Bottom of the lowest band, from local energies, in a base-centred orthorhombic lattice with space group Ccce

A particle in the infinite continuum has H = −∇² + V, where

V = 0.8 C₁ − 0.8 C₂
C₁ = cos x sin y sin z
C₂ = sin x cos y sin 2z

The coordinates are the phases bᵢ·r of the conventional cell's reciprocal basis, so ∇² = ∂x² + 1.5∂y² + 0.5∂z², with energies in units of ħ²b₁²/2m. Reciprocal vectors G = (h, j, l) have integer entries with h + j even, and |G|² = h² + 1.5j² + 0.5l². Bound the least energy E₀, which is measured from V's mean.

Bounds and percentage ranges are rounded outwards (lower limits down, upper ones up). Percentages come from the printed numbers.

Term by term V ≥ −(0.8×1 + 0.8×1) = −1.6, and subdividing the cell proves V ≥ v = −0.801. To improve on E₀ ≥ −0.801, write H = (∇ + ∇S)†·(∇ + ∇S) + ε, with S real and periodic. Here ε = V + ∇²S − |∇S|² is the local energy of exp(−S). The first term is nonnegative and annihilates exp(−S), so min ε ≤ E₀ ≤ max ε (Barta).

Build S from C₁ and C₂. Each symmetrized wave C below has −∇²C = tC, so its coefficient in ∇Cᵢ·∇Cⱼ is that in CᵢCⱼ times (tᵢ + tⱼ − t)/2.

wave | t | size at most
C₁ | 3 | 1
C₂ | 4.5 | 1
C₃ = cos 2z | 2 | 1
C₄ = cos 2x | 4 | 1
C₅ = cos 2x cos 2z | 6 | 1
C₆ = cos 2y | 6 | 1
C₇ = cos 2y cos 2z | 8 | 1
C₈ = cos 4z | 8 | 1
C₉ = cos 2x cos 2y | 10 | 1
C₁₀ = sin 2x sin 2y cos z | 10.5 | 1
C₁₁ = cos 2x cos 2y cos 2z | 12 | 1
C₁₂ = cos 2x cos 4z | 12 | 1
C₁₃ = cos 2y cos 4z | 14 | 1
C₁₄ = sin 2x sin 2y cos 3z | 14.5 | 1
C₁₅ = cos 2x cos 2y cos 4z | 18 | 1

C₁² = 1/8 − (1/8) C₃ + (1/8) C₄ − (1/8) C₅ − (1/8) C₆ + (1/8) C₇ − (1/8) C₉ + (1/8) C₁₁, so |∇C₁|² = 3/8 − (1/4) C₃ + (1/8) C₄ − (1/8) C₇ + (1/4) C₉ − (3/8) C₁₁
C₁C₂ = (1/8) C₁₀ − (1/8) C₁₄, so ∇C₁·∇C₂ = −(3/16) C₁₀ + (7/16) C₁₄
C₂² = 1/8 − (1/8) C₄ + (1/8) C₆ − (1/8) C₈ − (1/8) C₉ + (1/8) C₁₂ − (1/8) C₁₃ + (1/8) C₁₅, so |∇C₂|² = 9/16 − (5/16) C₄ + (3/16) C₆ − (1/16) C₈ + (1/16) C₉ − (3/16) C₁₂ + (5/16) C₁₃ − (9/16) C₁₅

For S = s₁C₁ + s₂C₂, ε has mean −0.375 s₁² − 0.5625 s₂², and its terms include C₁ times 0.8 − 3 s₁ and C₂ times −0.8 − 4.5 s₂.

The coefficients 4/15 and −8/45 would make ∇²S cancel V. Tuned for a term-by-term estimate, S = 0.27 C₁ − 0.18 C₂ gives
ε = −0.0455625 − 0.01 C₁ + 0.01 C₂ + 0.018225 C₃ + 0.0010125 C₄ − 0.006075 C₆ + 0.0091125 C₇ + 0.002025 C₈ − 0.02025 C₉ − 0.018225 C₁₀ + 0.0273375 C₁₁ + 0.006075 C₁₂ − 0.010125 C₁₃ + 0.042525 C₁₄ + 0.018225 C₁₅.
The waves add up to at most 0.19922 in size, so E₀ ≥ −0.2448.

Tuned for the true minimum, S = 0.25 C₁ − 0.17 C₂ gives
ε = −0.03969375 + 0.05 C₁ − 0.035 C₂ + 0.015625 C₃ + 0.00121875 C₄ − 0.00541875 C₆ + 0.0078125 C₇ + 0.00180625 C₈ − 0.01743125 C₉ − 0.0159375 C₁₀ + 0.0234375 C₁₁ + 0.00541875 C₁₂ − 0.00903125 C₁₃ + 0.0371875 C₁₄ + 0.01625625 C₁₅.
At (0, 0, π/2), ε ≈ −0.0938, and subdivision proves −0.1060 ≤ ε ≤ 0.051 everywhere.

Since min ε is concave in S, it can be maximized numerically, and then proved by subdivision. The listed waves join S in order of their terms' sizes in the last ε above. The shortfall is measured from the upper end of −0.044252 ≤ E₀ ≤ −0.044251, which Ritz's method and a Schur complement give in 560 fully symmetric functions (the ground state is positive, so it has that symmetry).

waves in S | rounded coefficients of C₁, C₂ | E₀ ≥ | relative shortfall | time
C₁ and C₂ | 0.25, −0.17 | −0.1012 | 129% | 0.2 s
+ C₁₁, C₁₄ | 0.25, −0.17 | −0.0863 | 95% | 0.4 s
+ C₉, C₁₀, C₁₅ | 0.26, −0.17 | −0.0818 | 85% | 1.1 s
+ C₃, C₄, C₅, C₆, C₇, C₈, C₁₂, C₁₃ | 0.26, −0.18 | −0.0483 | 9.2% | 0.7 s
+ 15 more from the previous row's ε | 0.27, −0.18 | −0.04476 | 1.2% | 1.2 s

Add one wave to C₁ and C₂ and optimize again, for six of the 13 others. C₃ with a rounded coefficient of 0.012 gives E₀ ≥ −0.0896 (removing 20% of the shortfall), C₉ with −0.0022 gives −0.0996 (2.8%) and C₁₁ with 0.0030 gives −0.0996 (2.8%). C₁₀, C₁₄ and C₁₅ each remove little or nothing.

Second-order perturbation theory gives −0.8²×(1/8)/3 − 0.8²×(1/8)/4.5 ≈ −0.044444, which is provably too low, by 0.43% to 0.44% of |E₀|.